Three spin-½ fermions in a double well, in one dimension

Three spin-½ fermions (ħ = m = 1) move in the continuum on the whole line, in the potential v(x) = −5.5/cosh²(x + 1) − 5/cosh²(x − 1). They have the softened dipolar repulsion w(r) = 0.5/(r² + 0.5625)^(3/2). E is the lowest doublet, and E′ the lowest quartet.

Bounds, including those on v and orbital energies, are rounded outwards (lower ones down, upper ones up). Gaps come from the printed numbers.

Cutting the line at ±6 with Neumann conditions can only lower E, and v ≥ −0.002 outside. With one, two or three particles out there, their repulsion dropped and the rest bounded as below, the energy is at least −9.170 − 0.002 = −9.172, −4.809 − 2 × 0.002 = −4.813 or −3 × 0.002 = −0.006. So a lower bound for |x| < 6 holds on the whole line, up to −9.172.

Inside the cuts, orbitals 1 to 5 have energies of at least −4.809, −4.076, −2.494, −1.264, −0.310. Dropping w gives E ≥ −2 × 4.809 − 4.076 = −13.694.

A preliminary trial state gives E ≤ −12.71. Bazley's inequality w ≥ P[P(w + c)⁻¹P]⁻¹P − c holds for any projection P and shift c > 0. If P keeps the orbital products with energy under the cutoff −12.71 + 3c, all others stay at or above −12.71, and a finite matrix gives the bound. Projected singly, the pairs in the orbitals (1,1,2), even or odd under exchange, would trade means for harmonic means:
pair | number | ⟨w⟩ | 1/⟨1/(w + 0.3)⟩ − 0.3
(1,1) even | 1 | 0.528 | 0.347
(1,2) odd | 1.5 | 0.362 − 0.223 ≈ 0.139 | 0.105
(1,2) even | 0.5 | 0.362 + 0.223 ≈ 0.585 | 0.393
First order is about −13.694 + 0.528 + 1.5 × 0.139 + 0.5 × 0.585 ≈ −12.665. The cutoff −11.81 keeps three doublets and gives −12.886. The best trial state's main configurations in the first eight orbitals have these uncertified weights.
orbitals | energy | in that matrix's lowest state | in the best trial state
(1,1,2) | −2 × 4.809 − 4.076 = −13.694 | 0.9974 | 0.9827
(1,2,3) | −4.809 − 4.076 − 2.494 = −11.379 | left out | 0.0082
(1,1,3) | −2 × 4.809 − 2.494 = −12.112 | 0.0025 | 0.0029
(1,1,4) | −2 × 4.809 − 1.264 = −10.882 | left out | 0.0027
(2,3,3) | −4.076 − 2 × 2.494 = −9.064 | left out | 0.0010
(1,2,4) | −4.809 − 4.076 − 1.264 = −10.149 | left out | 0.0004
(1,2,5) | −4.809 − 4.076 − 0.310 = −9.195 | left out | 0.0003
all others | – | 0.0001 | 0.0018

Rayleigh–Ritz with walls at ±6 gives upper bounds, and gaps are relative to w's effect, 0.977.
c | cutoff | Neumann states | lower | upper | gap | time
0.3 | −11.81 | 3 | −12.89 | −12.67 | 23% | 60 ms
1 | −9.71 | 11 | −12.769 | −12.701 | 7.0% | 50 ms
2 | −6.71 | 55 | −12.730 | −12.712 | 1.8% | 70 ms
3 | −3.71 | 167 | −12.7215 | −12.7155 | 0.61% | 0.10 s
7 | 8.29 | 1543 | −12.71736 | −12.71698 | 0.039% | 2.7 s
So −12.71736 ≤ E ≤ −12.71698. Removing particles in turn (the least spin is lowest, by Lieb–Mattis) leaves two particles in [−9.16964, −9.16962], costing 3.54734 to 3.54774, then one particle in [−4.80879, −4.80878], costing 4.36083 to 4.36086.

The same method encloses the other state.
state | bound without w (inside the cuts) | main orbitals and weight | lower | upper | minus E
lowest quartet | −11.379 | (1,2,3), 99% | −10.83997 | −10.83956 | [1.87701, 1.87780]

Other repulsions give:
w | E | E′ − E
0.05/(r² + 0.5625)^(3/2) | [−13.59048, −13.59045] | [2.26837, 2.26843]
0.125/(r² + 0.5625)^(3/2) | [−13.43925, −13.43912] | [2.19956, 2.19980]
0.25/(r² + 0.5625)^(3/2) | [−13.19254, −13.19212] | [2.08803, 2.08884]
0.75/(r² + 0.5625)^(3/2) | [−12.2727, −12.2627] | [1.6760, 1.6885]